Moment hierarchy for the spin-1/2 Heisenberg model on the orthorhombic lattice, J = (0.5, 0.8, 1)

Spins 1/2 sit on the infinite orthorhombic lattice (a simple cubic lattice with one coupling for each axis). Its 3D cell has one site (A), and A(1,0,0) is A shifted by (1,0,0) cells. Each cell's three bonds form three symmetry classes:
class 1, J₁ = 0.5: A–A(1,0,0) (making chains)
class 2, J₂ = 0.8: A–A(0,1,0) (making chains)
class 3, J₃ = 1: A–A(0,0,1) (making chains)
H = Σ J Sᵢ·Sⱼ counts each bond once, with ħ = 1. Bound the ground-state energy per site, e.

Bounds and proved ranges are rounded outwards (lower ends down, upper ends up), and a tiny safety margin can shift even round values. Gaps and percentages come from the printed numbers.

Let c₁, c₂, c₃ be the means of ⟨S·S⟩ over each class. Then e = 0.5 c₁ + 0.8 c₂ + c₃. Squares give a first bound. Their four-spin terms cancel by S×S = iS, and an unbonded pair is given its extreme S·S.
Let S be A's spin, and L₁ the sum over A(1,0,0), A(−1,0,0), L₂ the sum over A(0,1,0), A(0,−1,0) and L₃ the sum over A(0,0,1), A(0,0,−1). For U = −3.04 S − 0.23 L₁ − 0.38 L₂ − 0.5 L₃ + iS×(0.45 L₁ + 0.76 L₂ + L₃) and V = 1.52 + S·(0.45 L₁ + 0.76 L₂ + L₃),
  0 ≤ U†·U + V² = 9.2416 + 5.0929 S·L₁ + 8.0864 S·L₂ + 10.16 S·L₃ + 0.204775 L₁² + 0.6878 L₁·L₂ + 0.905 L₁·L₃ + 0.5776 L₂² + 1.52 L₂·L₃ + L₃².
On average S·L₁ = 2c₁, S·L₂ = 2c₂, S·L₃ = 2c₃, L₁² ≤ 2, L₁·L₂ ≤ 1, L₁·L₃ ≤ 1, L₂² ≤ 2, L₂·L₃ ≤ 1 and L₃² ≤ 2, so 10.1858 c₁ + 16.1728 c₂ + 20.32 c₃ ≥ −15.91915.
Multiplying by 0.04921 gives e ≥ −0.78339 + R, with the remainder R = −0.00125 c₁ + 0.00414 c₂ + 0.00006 c₃ (rounded away from zero). Since c₁ ≤ 1/4, c₂ ≥ −3/4 and c₃ ≥ −3/4, R ≥ −0.00347. So e ≥ −0.7869.

Any state bounds e from above. These repeat a unit along the given cell vectors, perhaps with commuting or disjoint gates on top, so that interval arithmetic can evaluate them on the infinite lattice.
optimized unit | repeated by | e ≤
two unentangled spins | (1,1,0) (1,0,1) (0,1,1) | −0.575 + 10⁻⁶
two spins with 6 commuting gates exp(−iθSᶻSᶻ), one a bond, in local axes | (1,1,0) (1,0,1) (0,1,1) | −0.6879
one 16-site cluster | (2,2,0) (2,−1,1) (1,−1,−2) | −0.6566
one 14-site cluster joined by three 4-site gates | (2,−1,1) (1,2,−1) (1,−1,−2) | −0.6832

The matrix ⟨P†Q⟩ over any list of operators is positive semidefinite in every state. A ground state averaged over symmetries keeps its energy, so entries can be equated under translations and 8 point operations, and many vanish or coincide by spin symmetries and time reversal. Optimizing over the remaining entries, or moments, is a semidefinite program, whose dual certificate is verified in interval arithmetic. The list is centred on A, with 1 included, and reach is the sum of an operator's sites' distances from the centre, in bonds. For example, with A, A(1,0,0), A(0,1,0) as sites 0 to 2, the matrix's real part, summed over components, includes
P \ Q | S₀ | S₁ | S₂ | iS₀×S₁ | iS₀×S₂
S₀ | 3/4 | c₁ | c₂ | −c₁ | −c₂
S₁ | c₁ | 3/4 | ⟨S₁·S₂⟩ | c₁ | 0
S₂ | c₂ | ⟨S₁·S₂⟩ | 3/4 | 0 | c₂
iS₀×S₁ | −c₁ | c₁ | 0 | 3/8 − (1/2)c₁ | (1/2)⟨S₁·S₂⟩
iS₀×S₂ | −c₂ | 0 | c₂ | (1/2)⟨S₁·S₂⟩ | 3/8 − (1/2)c₂

rung | operators added (how many) | moments | e ≥ | relative gap to −0.6879 | uncertified c₁, c₂, c₃ | seconds
1 | Sᵢ to reach 1 (7) | 9 | −1.7251 | 151% | −0.75, −0.75, −0.75 | <0.1
2 | Sᵢ to reach 4 (129) | 164 | −1.7251 | 151% | −0.75, −0.75, −0.75 | 0.1
3 | Sᵢ·Sⱼ on bonds to reach 3 (36) | 233 | −1.0964 | 59% | −0.48, −0.48, −0.48 | 0.2
4 | Sᵢ×Sⱼ on bonds to reach 3 (36) | 362 | −0.7424 | 7.9% | −0.27, −0.32, −0.35 | 0.4
5 | rank-2 SᵢSⱼ on bonds to reach 3 (36) | 362 | −0.7424 | 7.9% | −0.27, −0.32, −0.35 | 0.7
6 | products of spins two steps apart to reach 2 (99) | 755 | −0.7257 | 5.5% | −0.25, −0.31, −0.35 | 1
7 | three-spin products to reach 2 (60) | 1358 | −0.7255 | 5.5% | −0.25, −0.31, −0.35 | 3
8 | Sᵢ to reach 5 (231); Sᵢ·Sⱼ on bonds to reach 5 (114); Sᵢ×Sⱼ on bonds to reach 5 (114); rank-2 SᵢSⱼ on bonds to reach 5 (114); three-spin products to reach 3 (180) | 4035 | −0.7187 | 4.5% | −0.25, −0.31, −0.35 | 39
Rank 2 is the symmetric traceless part of the tensor product, and pairs two steps apart get all three products. Three-spin products live on connected triples, as Sᵢ(Sⱼ·Sₖ) and Sᵢ·(Sⱼ×Sₖ). The levels of a three-arm star require 2c₁ + c₂ ≥ −1.25, but rungs 1, 2 and 3 have −2.25, −2.25 and −1.44. Rung 4 has −0.86.

Starting from rung 7's −0.7255, each group of operators is either dropped or extended by one shell, and the extensions' gains were used to choose rung 8:
operators | e ≥ if dropped | next reach (how many) | moments | e ≥ if extended
Sᵢ | −0.7475 | 5 (231) | 2199 | −0.7235
Sᵢ·Sⱼ on bonds | −0.7256 | 5 (114) | 1742 | −0.7255
Sᵢ×Sⱼ on bonds | −0.7375 | 5 (114) | 2108 | −0.7227
rank-2 SᵢSⱼ on bonds | −0.7255 | 5 (114) | 2492 | −0.7255
products of spins two steps apart | −0.7378 | not run | – | –
three-spin products | −0.7257 | 3 (180) | 1853 | −0.7245
Dropping Sᵢ costs most, 0.022 or 59% of that rung's gap. Of the extensions that were run, that of Sᵢ×Sⱼ on bonds gains most, 0.0028 or 7.4% of that rung's gap. Adding Sᵢ·Sⱼ on bonds gained 0.6287 at first, but only 0.0001 of that is lost by dropping them now.

Rung 8 raises the −0.7869 worked out above to −0.7187, with a separate certificate that isn't printed. So −0.7187 ≤ e ≤ −0.6879, which is 0.1129 to 0.1437 below the unentangled state's −0.575. Quantum Monte Carlo on 1000 sites at temperature 1/40 gives an uncertified −0.7034 ± 0.0002, 50% of the way from the lower bound to the upper. Minimizing and maximizing a mean under rung 7 and e ≤ −0.6879 bounds it too.
symmetry-averaged mean | rung 8, uncertified | best trial state | proved range
c₁ | −0.251 | −0.253 | −0.353 to −0.112
c₂ | −0.307 | −0.293 | −0.396 to −0.193
c₃ | −0.347 | −0.327 | −0.425 to −0.248
S·S on A–A(1,1,0) (2 steps) | 0.198 | not run | 0.083 to 0.243
S·S on A–A(1,0,1) (2 steps) | 0.202 | not run | 0.090 to 0.244
S·S on A–A(1,1,1) (3 steps) | −0.197 | not run | −0.273 to −0.069
S·S on A–A(2,1,0) (3 steps) | −0.187 | not run | not run
S·S on A–A(2,1,1) (4 steps) | 0.185 | not run | not run

At other values of J₁, rung 7 and a state with commuting gates, its repeating unit and angles chosen afresh for each row, give these bounds, beside the rung's uncertified means:
J₁ | e ≥ | e ≤ | relative gap | c₁ | c₂ | c₃ | S·S on A–A(1,1,0)
−0.1 | −0.6426 | −0.5966 | 7.7% | 0.12 | −0.32 | −0.38 | −0.12
0.1 | −0.6431 | −0.5971 | 7.7% | −0.13 | −0.32 | −0.37 | 0.12
0.3 | −0.6787 | −0.6398 | 6.1% | −0.21 | −0.32 | −0.36 | 0.18
0.7 | −0.7795 | −0.7407 | 5.2% | −0.28 | −0.30 | −0.34 | 0.21
0.9 | −0.8389 | −0.7976 | 5.2% | −0.31 | −0.29 | −0.33 | 0.21
1.3 | −0.9705 | −0.9216 | 5.3% | −0.35 | −0.27 | −0.30 | 0.21